Bounds without integrals for a linear rotor in an axial field

(a) A linear rotor has H = L² + V with V = cos²θ + 4 cos⁴θ, in units of its rotational constant. E₀ is its lowest energy. Enclose E₀ between the extremes of local energies.
(b) As in (a), with V = cos²θ + 10 cos⁴θ.
(c) As in (a), with V = cos²θ + 16 cos⁴θ.

Bounds are rounded outwards (lower ones down, upper ones up). Gaps and percentages come from the rounded numbers as printed.

(a) The ground state has no node, so work among functions of θ alone. Here ∇²ψ = ψ″ + ψ′ cot θ, with weight sin θ. With c = cos θ ∈ [−1, 1], V = 4c⁴ + c².

The positive function φ = exp(−∫W dθ) has the local energy U = Hφ/φ = V + div W − W², where div W = W′ + W cot θ. Barta's inequality gives E₀ ≥ inf U. If φ has finite energy, its energy is an average of U, so E₀ ≤ sup U too.

With W = ac sin θ, U = (a² + 4)c⁴ + (−a² + 3a + 1)c² − a, and inf U is largest near a = −0.834. For W = −c sin θ,
  div W = 1 − 3c² and W² = c² − c⁴
  U = 5c⁴ − 3c² + 1
  U − 11/20 = 5c⁴ − 3c² + 9/20 = 5(c² − 3/10)² ≥ 0
so E₀ ≥ 11/20 = 0.55.

The same form can make sup U small instead. For W = −(5c/3) sin θ,
  div W = 5/3 − 5c² and W² = 25c²/9 − 25c⁴/9
  U = 61c⁴/9 − 61c²/9 + 5/3
  5/3 − U = 61c²/9 − 61c⁴/9 = (61/9)c²(1 − c²) ≥ 0
so E₀ ≤ 5/3 < 1.667. Here φ is smooth and bounded.

With W = (bc³ + ac) sin θ, U = b²c⁸ + (2ab − b²)c⁶ + (a² − 2ab + 5b + 4)c⁴ + (−a² + 3a − 3b + 1)c² − a, and inf U is largest near a = −0.863 and b = −0.888. For W = (−9c³/10 − 13c/15) sin θ,
  div W = −9c⁴/2 + c²/10 + 13/15 and W² = −81c⁸/100 − 3c⁶/4 + 182c⁴/225 + 169c²/225
  U = 81c⁸/100 + 3c⁶/4 − 589c⁴/450 + 157c²/450 + 13/15
  U − 2461/2880 = (c² − 1/2)²(81c⁴/100 + 39c²/25 + 7/144) + 3c²/400 ≥ 0
so E₀ ≥ 2461/2880 > 0.854.

The same form can make sup U small instead. For W = (−11c³/10 − 37c/40) sin θ,
  div W = −11c⁴/2 + 21c²/40 + 37/40 and W² = −121c⁸/100 − 33c⁶/40 + 1887c⁴/1600 + 1369c²/1600
  U = 121c⁸/100 + 33c⁶/40 − 4287c⁴/1600 + 1071c²/1600 + 37/40
  49/50 − U = (c² − 1/8)²[(1 − c²)(121c²/100 + 187/80) + 21/1280] + (1/16)(c² − 81/160)² + 451/204800 ≥ 0
so E₀ ≤ 49/50 = 0.98. Here φ is smooth and bounded.

So 0.854 ≤ E₀ ≤ 0.980, a gap of 14% of the zero-point energy. Numerically (uncertified) E₀ ≈ 0.8956. On the same scale the lower bounds 0.550 and 0.854 miss it by 39% and 4.6%, and the upper bounds 1.667 and 0.980 by 86% and 9.4%.

(b) With c = cos θ ∈ [−1, 1], V = 10c⁴ + c².

With W = ac sin θ, U = (a² + 10)c⁴ + (−a² + 3a + 1)c² − a, and inf U is largest near a = −1.30. For W = −c sin θ,
  div W = 1 − 3c² and W² = c² − c⁴
  U = 11c⁴ − 3c² + 1
  U − 35/44 = 11c⁴ − 3c² + 9/44 = 11(c² − 3/22)² ≥ 0
so E₀ ≥ 35/44 > 0.79.

With W = (bc³ + ac) sin θ, U = b²c⁸ + (2ab − b²)c⁶ + (a² − 2ab + 5b + 10)c⁴ + (−a² + 3a − 3b + 1)c² − a, and inf U is largest near a = −1.38 and b = −1.92. For W = (−15c³/8 − 11c/8) sin θ,
  div W = −75c⁴/8 + 3c²/2 + 11/8 and W² = −225c⁸/64 − 105c⁶/64 + 209c⁴/64 + 121c²/64
  U = 225c⁸/64 + 105c⁶/64 − 169c⁴/64 + 39c²/64 + 11/8
  U − 11/8 = 225c⁸/64 + 105c⁶/64 − 169c⁴/64 + 39c²/64 = c²(c² − 1/3)²(225c²/64 + 201/64) + (27/32)c²(c² − 5/9)² ≥ 0
so E₀ ≥ 11/8 > 1.37.

The same form can make sup U small instead. For W = (−3c³ − 7c/4) sin θ,
  div W = −15c⁴ + 15c²/4 + 7/4 and W² = −9c⁸ − 3c⁶/2 + 119c⁴/16 + 49c²/16
  U = 9c⁸ + 3c⁶/2 − 199c⁴/16 + 27c²/16 + 7/4
  11/6 − U = −9c⁸ − 3c⁶/2 + 199c⁴/16 − 27c²/16 + 1/12 = (c² − 1/12)²(1 − c²)(9c² + 12) + c²/3 ≥ 0
so E₀ ≤ 11/6 < 1.84. Here φ is smooth and bounded.

So 1.37 ≤ E₀ ≤ 1.84, a gap of 32% of the zero-point energy. Numerically (uncertified) E₀ ≈ 1.461. On the same scale the lower bounds 0.79 and 1.37 miss it by 46% and 6.2%, and the upper by 26%.

(c) With c = cos θ ∈ [−1, 1], V = 16c⁴ + c².

With W = ac sin θ, U = (a² + 16)c⁴ + (−a² + 3a + 1)c² − a, and inf U is largest near a = −1.63. For W = −2c sin θ,
  div W = 2 − 6c² and W² = 4c² − 4c⁴
  U = 20c⁴ − 9c² + 2
  U − 79/80 = 20c⁴ − 9c² + 81/80 = 20(c² − 9/40)² ≥ 0
so E₀ ≥ 79/80 > 0.98.

With W = (bc³ + ac) sin θ, U = b²c⁸ + (2ab − b²)c⁶ + (a² − 2ab + 5b + 16)c⁴ + (−a² + 3a − 3b + 1)c² − a, and inf U is largest near a = −1.75 and b = −2.74. For W = (−11c³/4 − 7c/4) sin θ,
  div W = −55c⁴/4 + 3c² + 7/4 and W² = −121c⁸/16 − 33c⁶/16 + 105c⁴/16 + 49c²/16
  U = 121c⁸/16 + 33c⁶/16 − 69c⁴/16 + 15c²/16 + 7/4
  U − 7/4 = 121c⁸/16 + 33c⁶/16 − 69c⁴/16 + 15c²/16 = c²(c² − 1/3)²(121c²/16 + 29/12) + (75/16)c²(c² − 17/45)² ≥ 0
so E₀ ≥ 7/4 = 1.75.

The same form can make sup U small instead. For W = (−11c³/2 − 2c) sin θ,
  div W = −55c⁴/2 + 21c²/2 + 2 and W² = −121c⁸/4 + 33c⁶/4 + 18c⁴ + 4c²
  U = 121c⁸/4 − 33c⁶/4 − 59c⁴/2 + 15c²/2 + 2
  5/2 − U = (c² − 1/8)²[(1 − c²)(121c²/4 + 473/16) + 149/256] + 13c²/512 + 475/16384 ≥ 0
so E₀ ≤ 5/2 = 2.5. Here φ is smooth and bounded.

So 1.75 ≤ E₀ ≤ 2.50, a gap of 40% of the zero-point energy. Numerically (uncertified) E₀ ≈ 1.852. On the same scale the lower bounds 0.98 and 1.75 miss it by 47% and 5.5%, and the upper by 35%.